Is Seidl's plan optimal for two particles with a Gaussian repulsion?

On a continuous line, the unit cells from x = 0 to 11 have constant densities ρ = A 0.5, B 0.4, C 0.3, D 0.2, E 0.15, F 0.15, G 0.1, H 0.05, J 0.05, K 0.05, L 0.05. Pairs at distance d repel with w = exp(−d²/16). V is the least mean repulsion of any plan, a joint distribution of the 2 positions with density ρ.

Bounds on V are rounded outwards (lower ones down, upper ones up), and percentages come from the printed numbers. Numbers after “at least” are rounded down, and those after “within” up, as is the constant κ.

With ∫xρ = 6.25 and ∫x²ρ ≈ 33.77, the mean d² of a pair is at most 2(33.77 − 39.06/2) ≈ 28.5, which would need a fixed centre of mass. As w is falling and convex in d², V ≥ 0.168.

The running totals of ρ are 0.5, 0.9, 1.2, 1.4, 1.55, 1.7, 1.8, 1.85, 1.9, 1.95, 2. Seidl's plan puts particles where they reach t and t + 1, for t uniform in (0, 1), moving linearly through
t | positions | repulsion, at the unrounded positions
0 | 0, 2.33 | 0.712
0.2 | 0.4, 3 | 0.655
0.4 | 0.8, 4 | 0.527
0.5 | 1, 4.67 | 0.432
0.55 | 1.13, 5 | 0.391
0.7 | 1.5, 6 | 0.282
0.8 | 1.75, 7 | 0.179
0.85 | 1.88, 8 | 0.096
0.9 | 2, 9 | 0.047
0.95 | 2.17, 10 | 0.022
1 | 2.33, 11 | 0.009
Integrating over t gives V ≤ 0.4089736. The plan would be optimal if w were convex in d, but w is concave below d ≈ 2.83. The tangent at d = 4.49 stays under w down to 0, and using it on that stretch makes w convex and gives V ≥ 0.3786677. The two differ because neighbours come within 2.34.

A plan on cell centres becomes a continuous one, with the same distances, when all particles slide together across their cells. This one gives V ≤ 0.420:
probability | cells | d | repulsion, rounded
0.15 | AC | 2 | 0.7788
0.2 | AD | 3 | 0.5698
0.15 | AE | 4 | 0.3679
0.05 | BC | 1 | 0.9394
0.15 | BF | 4 | 0.3679
0.1 | BG | 5 | 0.2096
0.05 | BH | 6 | 0.1054
0.05 | BJ | 7 | 0.0468
0.05 | CK | 7 | 0.0468
0.05 | CL | 8 | 0.0183

For a lower bound, take any plan and round each coordinate up or down at random, independently and without bias, to a mesh of spacing h. That adds a variance of h²/6 on average, so if w″ ≤ κ the repulsion rises by at most κh²/6 for each pair. Here w″ peaks at d² = 24, and κ = 0.0558 suffices. Whatever the plan, each cell's weight goes equally to its ends, giving node occupations m. So for any potential u on the nodes, the rounded plan costs at least the mesh bound, Σmu + min(repulsion − Σu), minimized over all their configurations. For h = 1, with an optimal u rounded:
x = 0, 1, 2, 3, 4, 5, 6, 7, 8, 9, 10, 11: m = 0.25, 0.45, 0.35, 0.25, 0.175, 0.15, 0.125, 0.075, 0.05, 0.05, 0.05, 0.025; u = 0.626, 0.835, 0.994, 0.931, 0.722, 0.52, 0.362, 0.203, 0.099, 0.04, 0.012, 0
Rounded down, Σmu is 1.3852 and the minimum is −0.9882, with particles at 2 and 6.

Finer meshes, with upper bounds from sliding plans across cells of side h (the best of which stands for V in gap/V), give
h | nodes | mesh bound | κh²/6, rounded up | V ≥ | V ≤ | gap/V | time
1 | 12 | 0.397 | 0.010 | 0.387 | 0.420 | 8.1% | <0.01 s
1/2 | 23 | 0.4047 | 0.0024 | 0.4023 | 0.4086 | 1.6% | <0.01 s
1/4 | 45 | 0.40540 | 0.00059 | 0.40481 | 0.40661 | 0.44% | 0.01 s
1/8 | 89 | 0.40573 | 0.00015 | 0.40558 | 0.40599 | 0.10% | 0.02 s
1/16 | 177 | 0.405788 | 0.000037 | 0.405751 | 0.405858 | 0.026% | 0.04 s
1/32 | 353 | 0.4058062 | 0.0000091 | 0.4057971 | 0.4058215 | 0.0060% | 0.1 s

In the finest mesh plan, particles can coincide, and the centre of mass has variance 2.0, against 2.2 in Seidl's. A particle's mean distance to its nearest neighbour, by its cell, is (uncertified)
cell | A | B | C | D | E | F | G | H | J | K | L
Seidl's plan | 2.83 | 4.79 | 4.26 | 2.90 | 3.55 | 4.19 | 4.88 | 5.69 | 6.56 | 7.42 | 8.25
mesh plan | 3.27 | 4.30 | 3.69 | 3.19 | 3.78 | 4.40 | 5.05 | 5.78 | 6.59 | 7.43 | 8.26

The best of these bounds are 0.4057971 ≤ V ≤ 0.4058215, so Seidl's plan is too high by at least 0.77%. Changing the range in w = exp(−d²/s), and taking the better of the mesh h = 1/16 and the bounds from Seidl's plan:
s | V ≥ | V ≤ | Seidl's plan | which is
1 | 0.0005552 | 0.0005553 | 0.0005553 | optimal, as the tangent at d = 1.13 leaves w unchanged at all its distances
6.25 | 0.160464 | 0.160564 | 0.160564 | within 0.063%, but not proved optimal
42.25 | 0.6467 | 0.6469 | 0.6694 | too high by at least 3.4%
144 | 0.8544 | 0.8545 | 0.8777 | too high by at least 2.7%